Matching powers in a factorization for a sextic potential in three dimensions

(a) A particle in three dimensions has H = −∇² + V with V = 9r⁶/4 − 9r⁴/2 − 21r²/4 (ħ²/2m = 1). E₀ is its lowest energy. Choose the factorization so as to cancel as much of V as possible. Does it give E₀ exactly?
(b) As in (a), with V = 9r⁶/4 − 6r⁴ − 7r²/2.
(c) As in (a), with V = 9r⁶/4 − 9r⁴ + 3r²/2.

Bounds are rounded outwards (lower ones down, upper ones up). Percentages come from the rounded numbers as printed.

(a) The ground state has no node, so work among radial states. Here ∇²ψ = ψ″ + 2ψ′/r, with weight r².

For real W(r), integrating ‖ψ′ + Wψ‖² by parts gives H = A†A + U, with A = d/dr + W and U = V + div W − W², where div W = W′ + 2W/r (it is enough to treat ψ that vanish near r = 0). As A†A ≥ 0, E₀ ≥ inf U, and a number lies under U if the difference can be written with no negative term. Take W = ar³ + br, and cancel the coefficients in U of
  r⁶: 9/4 − a² = 0, take a = 3/2
  r⁴: −2ab − 9/2 = −3b − 9/2 = 0, so b = −3/2

With W = 3r³/2 − 3r/2,
  div W = 15r²/2 − 9/2 and W² = 9r⁶/4 − 9r⁴/2 + 9r²/4
  U = −9/2
is constant. A annihilates χ = exp(−∫W), and χ = e^(3r²/4 − 3r⁴/8) has finite energy. So E₀ = −9/2 exactly.

For comparison: take ψ = (1 + 12r²)φ with φ = e^(−3r²/2), so that ψ′/φ = 21r − 36r³. Averaging over the normalized φ², ⟨rⁿ⁺²⟩/⟨rⁿ⟩ = (n + 3)/6, so ⟨r²⟩ = 1/2, ⟨r⁴⟩ = 5/12, ⟨r⁶⟩ = 35/72, ⟨r⁸⟩ = 35/48 and ⟨r¹⁰⟩ = 385/288. Then
  norm = ⟨144r⁴ + 24r² + 1⟩ = 60 + 12 + 1 = 73
  kinetic = ⟨1296r⁶ − 1512r⁴ + 441r²⟩ = 630 − 630 + 441/2 = 441/2
  potential = ⟨324r¹⁰ − 594r⁸ − 3447r⁶/4 − 261r⁴/2 − 21r²/4⟩ = 3465/8 − 3465/8 − 13405/32 − 435/8 − 21/8 = −15229/32
and E₀ ≤ (441/2 − 15229/32)/73 = −8173/2336 < −3.49. That is too high by 16% of the zero-point energy (6.41).

(b) Take W = ar³ + br, and cancel the coefficients in U of
  r⁶: 9/4 − a² = 0, take a = 3/2
  r⁴: −2ab − 6 = −3b − 6 = 0, so b = −2

With W = 3r³/2 − 2r,
  div W = 15r²/2 − 6 and W² = 9r⁶/4 − 6r⁴ + 4r²
  U = −6
is constant. A annihilates χ = exp(−∫W), and χ = e^(r² − 3r⁴/8) has finite energy. So E₀ = −6 exactly.

For comparison: take ψ = φ = r³ e^(−3r²/2), so that ψ′/φ = 3/r − 3r. Averaging over the normalized φ², ⟨rⁿ⁺²⟩/⟨rⁿ⟩ = (n + 9)/6, so ⟨1/r²⟩ = 6/7, ⟨r²⟩ = 3/2, ⟨r⁴⟩ = 11/4 and ⟨r⁶⟩ = 143/24. Then
  kinetic = ⟨9r² − 18 + 9/r²⟩ = 27/2 − 18 + 54/7 = 45/14
  potential = ⟨9r⁶/4 − 6r⁴ − 7r²/2⟩ = 429/32 − 33/2 − 21/4 = −267/32
and E₀ ≤ 45/14 − 267/32 = −1149/224 < −5.129. That is too high by 12% of the zero-point energy (7.01).

(c) Take W = ar³ + br, and cancel the coefficients in U of
  r⁶: 9/4 − a² = 0, take a = 3/2
  r⁴: −2ab − 9 = −3b − 9 = 0, so b = −3

With W = 3r³/2 − 3r,
  div W = 15r²/2 − 9 and W² = 9r⁶/4 − 9r⁴ + 9r²
  U = −9
is constant. A annihilates χ = exp(−∫W), and χ = e^(3r²/2 − 3r⁴/8) has finite energy. So E₀ = −9 exactly.

For comparison: take ψ = φ = r^(17/2) e^(−9r²/4), so that ψ′/φ = 17/(2r) − 9r/2. Averaging over the normalized φ², ⟨rⁿ⁺²⟩/⟨rⁿ⟩ = (n + 20)/9, so ⟨1/r²⟩ = 1/2, ⟨r²⟩ = 20/9, ⟨r⁴⟩ = 440/81 and ⟨r⁶⟩ = 3520/243. Then
  kinetic = ⟨81r²/4 − 153/2 + 289/(4r²)⟩ = 45 − 153/2 + 289/8 = 37/8
  potential = ⟨9r⁶/4 − 9r⁴ + 3r²/2⟩ = 880/27 − 440/9 + 10/3 = −350/27
and E₀ ≤ 37/8 − 350/27 = −1801/216 < −8.337. That is too high by 7.9% of the zero-point energy (8.40).